An electron in a layer with a Coulomb-like wall potential and a magnetic field: Temple and Lehmann bounds

In effective atomic units, H = −½ d²/dz² − 1/z + 2(z − 0.25)² acts in the 1D continuum region 0 < z < 1, with ψ = 0 on both walls. A magnetic field B = 2 lies in the plane of the walls, and the momentum along them centres its parabola at z = 0.25. Enclose E, the lowest level.

Bounds, including intermediate ones, are rounded outwards (lower ones down, upper ones up). Gaps and percentages come from the printed numbers.

If E < ρ ≤ E₂, the second level, then (H − E)(H − ρ) ≥ 0. That gives Temple's E ≥ ⟨H⟩ − variance/(ρ − ⟨H⟩) whenever ⟨H⟩ < ρ. The terms 0.125 − z + 2z² are at least 0. Removing the wall at z = 1 lowers every level, to the Coulomb level n = 2, so E₂ ≥ −1²/(2·2²) = −0.1250. A share 0.16 of the kinetic energy holds −1/z above its level n = 1, −0.5/0.16. The other 0.84 sees the empty cavity, whose second level exceeds 19.73, so E₂ ≥ 0.84·19.73 − 0.5/0.16 ≥ 13.44. The tangent 1/z ≤ (3/32)/z² + 8/3 turns the empty cavity's Bessel order 1/2 into 1/4. That function's second positive zero exceeds 5.906, so E₂ ≥ 5.906²/2 − 8/3 ≥ 14.77. Rounding down, take ρ = 14.

Put z = x and write ψ = f(x). On 0 < x < 1,
  Hf = [−4x f″ − (8 − x + 8x² − 16x³)f]/(8x).
The measure is dx, and f needs f(0) = 0 and f(1) = 0. The first three basis functions are
  f₁ = x − x²,  Hf₁ = (9/8)x − (9/8)x² + 3x³ − 2x⁴
  f₂ = x² − x³,  Hf₂ = −1 + 2x + (9/8)x² − (9/8)x³ + 3x⁴ − 2x⁵
  f₃ = x³ − x⁴,  Hf₃ = −3x + 5x² + (9/8)x³ − (9/8)x⁴ + 3x⁵ − 2x⁶
i, j | ⟨fᵢ, fⱼ⟩ | ⟨fᵢ, Hfⱼ⟩ | ⟨Hfᵢ, Hfⱼ⟩
1, 1 | 1/30 | 151/1680 | 15733/40320
1, 2 | 1/60 | 61/1120 | 4269/8960
2, 2 | 1/105 | 67/1260 | 4575/4928
1, 3 | 1/105 | 23/630 | 12447/24640
2, 3 | 1/168 | 863/20160 | 80881/84480
3, 3 | 1/252 | 1429/36960 | 13424923/11531520

Alone, f₁ has ⟨H⟩ = 151/56 ≈ 2.696 and variance 4.435. Subtracting 4.435/11.30 ≈ 0.392 gives E ≥ 2.304.
The 2×2 secular equation 1344ε² − 27536ε + 61405 = 0 has roots 2.5465 and 17.942 (rounded up), so E ≤ 2.5465. Lehmann's vector, which maximizes the Temple bound, is near
  f = 17f₁ − 7f₂ = 17x − 24x² + 7x³,
  Hf = 7 + (41/8)x − 27x² + (471/8)x³ − 55x⁴ + 14x⁵,
with ⟨H⟩ = 39359/15456 ≈ 2.5465 and variance 0.8299. Subtracting 0.8299/11.45 ≈ 0.0725 gives E ≥ 2.4740.
The 3×3 secular equation ε³ − 67.3144ε² + 997.873ε − 2113.62 ≈ 0 has roots 2.5355, 17.712 and 47.068 (rounded up), so E ≤ 2.5355. Lehmann's vector is near
  f = 11f₁ − 4f₃ = 11x − 11x² − 4x³ + 4x⁴,
  Hf = (195/8)x − (259/8)x² + (57/2)x³ − (35/2)x⁴ − 12x⁵ + 8x⁶,
with ⟨H⟩ = 459127/180664 ≈ 2.54133087 and variance 0.1049719. Subtracting 0.1049719/11.45867 ≈ 0.00916091 gives E ≥ 2.53216.

More polynomials close the gap, which is given relative to Δ = E₂ − E ≈ 14.3:
functions | Ritz upper | Temple with Ritz's vector | Lehmann lower | gap/Δ | seconds
1 | 2.70 | 2.30 | 2.30 | 0.028 | 0.001
2 | 2.547 | 2.474 | 2.474 | 0.0051 | 0.002
3 | 2.5355 | 2.5259 | 2.5322 | 2.3e-4 | 0.004
4 | 2.53480 | 2.53433 | 2.53456 | 1.7e-5 | 0.005
6 | 2.53477817 | 2.53477786 | 2.53477803 | 9.8e-9 | 0.008

The lower bound that each floor gives, with three functions (the last is min Hψ/ψ for a polynomial with one node):
floor | ρ | Lehmann
free atom | −0.125 | no bound
shared kinetic energy | 13.44 | 2.53186
inverse-square tangent | 14.77 | 2.53285
local energy | 16.8 | 2.53430
At ρ = 14, raising the lower bound from 2.5322 to 2.53477803 closes 78% of the 3-function gap.

The lowest level of H + gz is concave in g, with slope ⟨z⟩. Local-energy bounds put it above 2.581155 at g = 0.1, above 2.488354 at g = −0.1 and below 2.534779 at g = 0. The two chords give 0.46376 ≤ ⟨z⟩ ≤ 0.46425.